Sharing the kinetic energy among the terms of the potential −0.5/r + 0.25r^(3/2) + r³ in two dimensions

In the continuum in two dimensions, H = −∇² + V(r) (ħ = 1, mass ½), with V(r) = −0.5/r + 0.25r^(3/2) + r³. Bound the lowest level E for |m| = 1, |m| = 2 and |m| = 4 by splitting H into three one-term problems. Errors, in brackets, are relative to the kinetic energy.

Bounds are rounded outwards (lower ones down, upper ones up), and the scaled levels ε are rounded down. Errors come from the printed numbers.

Give each term a share x of T = −∇². The lowest level of a sum is at least the sum of the lowest levels, which by scaling are 0.25ε/x for −0.5/r, 0.25^(4/7) x^(3/7) ε for 0.25r^(3/2) and x^(3/5) ε for r³. Each ε is the level for coefficients of unit size. It depends on λ, where the centrifugal term is (λ² − ¼)/r². For −1/r, ε = −1/(1 + 2λ)². Validated node counts bound ε from below in the other cases. The best shares make ⟨T⟩ equal in the pieces' own ground states. Next, λ²/r² can have its own shares y, so that a piece's kinetic part is proportional to x(−d²/dr² − 1/(4r²)) + yλ²/r², and its own λ is λ√(y/x). The best y make the pieces agree on ⟨1/r²⟩ too. Moments are uncertified, as is a piece's slack, which is its energy in the true state minus its lowest level. Errors are measured from the middle of the true level's interval.

For |m| = 1, λ = 1, and the true level has 4.55535 < E < 4.55536, ⟨T⟩ ≈ 3.08 and ⟨1/r²⟩ ≈ 1.52. With ε = −1/9, 3.49335 and 4.78991, equal shares give −0.083 + 0.988 + 2.478, or E ≥ 3.38 (38%), and ⟨T⟩ ≈ 0.250, 1.27 and 4.46. Shares 0.0948, 0.0704 and 0.8348 give −0.2930 + 0.5074 + 4.2981, or E ≥ 4.512 (1.4%), with ⟨T⟩ ≈ 3.09, 3.09 and 3.09, and ⟨1/r²⟩ ≈ 2.06, 1.59 and 1.48. With both kinds of share:
term | x | y | own λ | ε | level | ⟨1/r²⟩ | share of slack
−0.5/r | 0.035 | 0.145 | 2.0354 | −0.0388908 | −0.27779 | 1.54 | 82%
0.25r^(3/2) | 0.065 | 0.076 | 1.0813 | 3.61822 | 0.50782 | 1.53 | 10%
r³ | 0.9 | 0.779 | 0.93035 | 4.59934 | 4.31759 | 1.53 | 8%
This sums to E ≥ 4.5476 (0.25%), so y removes 82% of the error. The radial function r exp(−½(r/b)²) has ⟨H⟩ ≈ 2/b² − 0.443113/b + 0.40209b^(3/2) + 3.32335b³. At b = 0.805 that is 3.08630 − 0.55045 + 0.29041 + 1.73366, so E ≤ 4.5600 (0.15%). The radial function r exp(−½(r/b)^2.1) has ⟨H⟩ ≈ 2.19135/b² − 0.459867/b + 0.376359b^(3/2) + 2.88368b³. At b = 0.843 that is 3.08359 − 0.54551 + 0.29130 + 1.72755, so E ≤ 4.5570 (0.053%).

For |m| = 2, λ = 2, and the true level has 7.63283 < E < 7.63284, ⟨T⟩ ≈ 4.80 and ⟨1/r²⟩ ≈ 0.782. With ε = −0.04, 4.98674 and 7.64711, equal shares give −0.030 + 1.410 + 3.956, or E ≥ 5.33 (48%), and ⟨T⟩ ≈ 0.0900, 1.81 and 7.12. Shares 0.0456, 0.0607 and 0.8937 give −0.2193 + 0.6797 + 7.1485, or E ≥ 7.608 (0.52%), with ⟨T⟩ ≈ 4.81, 4.80 and 4.80, and ⟨1/r²⟩ ≈ 0.962, 0.816 and 0.774. With both kinds of share:
term | x | y | own λ | ε | level | ⟨1/r²⟩
−0.5/r | 0.013 | 0.0599 | 4.2931 | −0.010882 | −0.20927 | 0.782
0.25r^(3/2) | 0.052 | 0.0659 | 2.2515 | 5.35008 | 0.68240 | 0.782
r³ | 0.935 | 0.8742 | 1.9339 | 7.45187 | 7.15735 | 0.783
This sums to E ≥ 7.6304 (0.051%), so y removes 90% of the error. The radial function r² exp(−½(r/b)^2.2) has ⟨H⟩ ≈ 3.676833/b² − 0.363551/b + 0.476663b^(3/2) + 4.26481b³. At b = 0.876 that is 4.79144 − 0.41501 + 0.39081 + 2.86690, so E ≤ 7.6342 (0.028%).

For |m| = 4, λ = 4, and the true level has 14.131509 < E < 14.131510, ⟨T⟩ ≈ 8.57 and ⟨1/r²⟩ ≈ 0.421. With ε = −1/81, 7.78024 and 13.8888, equal shares give −0.009 + 2.200 + 7.184, or E ≥ 9.37 (56%), and ⟨T⟩ ≈ 0.0278, 2.83 and 12.9. Shares 0.019, 0.0479 and 0.9331 give −0.1624 + 0.9581 + 13.3236, or E ≥ 14.119 (0.15%), with ⟨T⟩ ≈ 8.55, 8.57 and 8.57, and ⟨1/r²⟩ ≈ 0.475, 0.434 and 0.419. With both kinds of share:
term | x | y | own λ | ε | level | ⟨1/r²⟩
−0.5/r | 0.0047 | 0.0221 | 8.6738 | −0.00297062 | −0.158012 | 0.423
0.25r^(3/2) | 0.038 | 0.0509 | 4.6294 | 8.62277 | 0.961498 | 0.421
r³ | 0.9573 | 0.927 | 3.9362 | 13.6808 | 13.327243 | 0.421
This sums to E ≥ 14.13072 (0.0092%), so y removes 94% of the error. The radial function r⁴ exp(−½(r/b)^2.2) has ⟨H⟩ ≈ 6.3779241/b² − 0.27167322/b + 0.6856135b^(3/2) + 8.2980495b³. At b = 0.863 that is 8.5636272 − 0.3148010 + 0.5496618 + 5.3334522, so E ≤ 14.13195 (0.0051%).